The first electron miniband of a CdZnSe/ZnSe superlattice with four layers in 7.8 nm

At zero in-plane momentum, an electron's envelope u(z) has H = −(d/dz) p (d/dz) + V, with p = (38.1/m) meV nm² for a relative mass m. These model layers repeat without end:

layer | material | d (nm) | V (meV) | m
1 | ZnSe | 1.5 | 250 | 0.16
2 | Cd0.3Zn0.7Se | 2.5 | 0 | 0.14
3 | ZnSe | 0.8 | 250 | 0.16
4 | Cd0.3Zn0.7Se | 3 | 0 | 0.14

Enclose miniband 1 for all Bloch vectors, in meV.

All bounds are rounded outwards (lower ones down, upper ones up). Widths, gaps and percentages come from the printed bounds.

A free (Neumann) cut lets u jump, so it can only lower the levels. A hard (Dirichlet) one forces u = 0, and can only raise them. Neither leaves any dependence on the Bloch vector. Cutting all four interfaces leaves boxes with levels V + p(jπ/d)², from j = 0 if free and j = 1 if hard. Here p ≈ 238.13, 272.143, 238.13, 272.143 and pπ²/d² ≈ 1045, 429.8, 3672, 298.4. Rounded outwards, the free levels start 0, 0 and the hard ones 299, 430.

Cutting through the middles of layers 1 and 3 leaves two wells.

between layers | lowest free levels ≥ | lowest hard levels ≤
1 and 3 | 65.4 | 201.7
3 and 1 | 55.2, 277.0 | 156.0, 625.7

Sorted, these put miniband 1 in [55.2, 156.0] and miniband 2 above 65.4, which doesn't separate them.

Each level is certified by a count. A layer's solution with end values u and w gives ⟨H − E⟩ = a(u² + w²) − 2buw, where q = √(|E − V|/p), a = pq cot qd and b = pq/sin qd (hyperbolic if E < V). Adding these forms gives an exact Schur complement, a cyclic matrix in which neighbouring interfaces couple by −b (the last by +b if u is antiperiodic). So the levels below E number Σ ⌊qd/π⌋, over layers with E > V, plus that matrix's negative pivots (Wittrick–Williams).

By Floquet theory the bottom of miniband 1 is the first periodic level. At E = 59.6, with p and q unrounded in the later columns:

layer | E − V | q | qd | a | b
1 | −190.4 | 0.8942 | 1.341 | 244.190 | 119.541
2 | 59.6 | 0.4680 | 1.170 | 53.974 | 138.322
3 | −190.4 | 0.8942 | 0.715 | 346.778 | 273.708
4 | 59.6 | 0.4680 | 1.404 | 21.451 | 129.150

From the interface before layer 1, the diagonal is 265.641, 298.164, 400.752, 368.229 and the corner entry −129.150. These rounded entries have pivots 266, 244, 322, 0.083, of the same signs as the exact ones, so the count is 0 + 0 = 0 and the bottom is above 59.6.

The top of miniband 1 is the first antiperiodic level. At E = 85.3:

layer | E − V | q | qd | a | b
1 | −164.7 | 0.8317 | 1.247 | 233.65 | 123.99
2 | 85.3 | 0.5599 | 1.400 | 26.34 | 154.62
3 | −164.7 | 0.8317 | 0.665 | 340.33 | 276.78
4 | 85.3 | 0.5599 | 1.680 | −16.64 | 153.27

From the interface before layer 1, the diagonal is 217.01, 259.99, 366.67, 323.69 and the corner entry 153.27. These rounded entries have pivots 217, 189, 240, −0.34, of the same signs as the exact ones, so the count is 0 + 1 = 1 and the top is below 85.3.

Bisecting on the same count gives the levels for each choice of cut:

cut at | bottom ≥ | top ≤ | excess over the last row's width | time
every interface | 0 | 299 | 1067% | –
every barrier | 55.2 | 156.0 | 293% | 69 ms
middle of layer 1 only | 59.45 | 85.91 | 3.2% | 30 ms on average
middle of layer 2 only | 57.8 | 92.8 | 37% | –
middle of layer 3 only | 58.8 | 111.1 | 104% | –
middle of layer 4 only | 58.0 | 107.4 | 93% | –
no cut | 59.61 | 85.24 | – | 22 ms

The free cut in layer 3 loses about 0.81 at the bottom. Adding γu² just after it and subtracting γu² just before it changes nothing in the uncut crystal, but makes the bound 59.41 at γ = 7.8, 59.61 at γ = 16 and 58.77 at γ = 31 meV nm. These γ are chosen from the uncut crystal's edge state, as about half, once and twice its p(du/dz)/u ≈ 15.6 there.

With no cut, the bottom is also at most 59.62 and the top at least 85.23, so the width lies in [25.61, 25.63]. Miniband 2 starts in [115.71, 115.72], so the gap above lies in [30.47, 30.49].